Sums of squares for a spin-½ chain with YXY, XZ and ZX terms

Each site n ∈ ℤ has a spin ½, with Pauli matrices Xₙ, Yₙ, Zₙ, and

H = Σₙ [YₙXₙ₊₁Yₙ₊₂ − 0.5 (XₙZₙ₊₁ + ZₙXₙ₊₁)].

Bound the ground-state energy per site, e, by writing H as a constant plus squares.

Bounds are rounded outwards (lower ones down, upper ones up). Gaps come from the printed numbers.

Term by term, e ≥ −2. Anticommuting terms do better, with a term shared among its translates where that helps: (−0.25X₁Z₂ − 0.25X₂Z₃)² = 0.125 and (−0.25Z₁X₂ + Y₂X₃Y₄ − 0.25Z₂X₃)² = 1.125, so e ≥ −√0.125 − √1.125 ≥ −1.415.

A square A†A has a nonnegative mean, and a Pauli string's lies in [−1, 1]. Write ≃ for equality once summed over translates.
A = 5 − 2Z₁X₂ − 2Z₂X₃ + 4Y₂X₃Y₄ has A†A = 49 − 20Z₁X₂ − 20Z₂X₃ + 40Y₂X₃Y₄ ≃ 49 − 40Z₁X₂ + 40Y₁X₂Y₃.
B = 5 − 2X₂Z₃ − 2X₃Z₄ + 4Y₁X₂Y₃ has B†B = 49 − 20X₂Z₃ − 20X₃Z₄ + 40Y₁X₂Y₃ ≃ 49 − 40X₁Z₂ + 40Y₁X₂Y₃.
The summand of H is then ≃ 0.0125 A†A + 0.0125 B†B − 1.225, so e ≥ −1.225.

A better choice:
C = 7 − 2X₂Z₃ − 2Z₂X₃ − 2Z₃X₄ − X₁X₃ + 6Y₃X₄Y₅ has C†C = 98 + 4X₁Z₂ − 28X₂Z₃ + 8Y₂Y₃ − 28Z₂X₃ − 28Z₃X₄ − 14X₁X₃ + 8X₂X₄ + 84Y₃X₄Y₅ ≃ 98 − 24X₁Z₂ + 8Y₁Y₂ − 56Z₁X₂ − 6X₁X₃ + 84Y₁X₂Y₃.
D = 11 − 3X₂Z₃ − 2Y₂Y₃ − 4X₃Z₄ − 3Z₃X₄ + 9Y₁X₂Y₃ has D†D = 240 − 66X₂Z₃ − 44Y₂Y₃ + 12Z₂X₃ − 88X₃Z₄ + 24Y₃Y₄ − 66Z₃X₄ + 18X₂X₄ + 198Y₁X₂Y₃ ≃ 240 − 154X₁Z₂ − 20Y₁Y₂ − 54Z₁X₂ + 18X₁X₃ + 198Y₁X₂Y₃.
The summand of H is then ≃ 0.0067 C†C + 0.0022 D†D − 1.1846 − 0.0004 X₁Z₂ − 0.0096 Y₁Y₂ − 0.006 Z₁X₂ + 0.0006 X₁X₃ + 0.0016 Y₁X₂Y₃, so e ≥ −1.2028, after subtracting the sizes of the leftover strings.

Matrix-product states of bond dimension χ give e ≤ −0.827 (χ = 2), −1.017 (χ = 4), −1.086 (χ = 8), −1.087 (χ = 16) and −1.088 (χ = 32). From its unrounded means, the best has ⟨C†C⟩ = 7.5 and ⟨D†D⟩ = 22.6. With their weights these contribute 0.050 + 0.050 = 0.100 to its excess of about 0.115 over −1.2028, and the leftover strings the rest. The best product state found has −0.625, which puts the correlation energy at about 0.463. Gaps to −1.088 below are fractions of that.

A semidefinite program finds the best squares built from all strings, of limited length, in a window of sites, with leftover terms of H bounded by their size:

most factors | most sites spanned | window | strings | e ≥ | gap | time
1 | 1 | 4 | 13 | −2 | 197% | 0.02 s
1 | 1 | 12 | 37 | −2 | 197% | 0.03 s
2 | 2 | 4 | 40 | −1.197 | 24% | 0.03 s
2 | 2 | 10 | 112 | −1.168 | 17% | 0.4 s
2 | 3 | 6 | 100 | −1.145 | 12% | 0.2 s
3 | 3 | 4 | 112 | −1.187 | 21% | 0.2 s
3 | 3 | 6 | 208 | −1.116 | 6.0% | 2 s
2 | 3 | 10 | 184 | −1.135 | 10% | 2 s

So −1.116 ≤ e ≤ −1.088. The lower bound comes from the row (3, 3, 6), by a separate certificate that is not printed. The row (2, 3, 6) falls from −1.145 to −1.153 when the squares may not use Yₙ anywhere, −1.152 without XₙYₙ₊₁, −1.152 without YₙXₙ₊₁, −1.152 without XₙXₙ₊₁, −1.150 without YₙYₙ₊₁, −1.150 without ZₙYₙ₊₁, −1.150 without YₙZₙ₊₁ and −1.149 without ZₙYₙ₊₂. Other strings, which it uses no more than these, were not tested.

uncertified mean | best row's optimum | trial state
YₙXₙ₊₁Yₙ₊₂ | −0.844 | −0.899
XₙZₙ₊₁ | 0.272 | 0.189
ZₙXₙ₊₁ | 0.272 | 0.189
YₙYₙ₊₁ | 0.116 | 0.067
XₙXₙ₊₂ | 0.177 | 0.069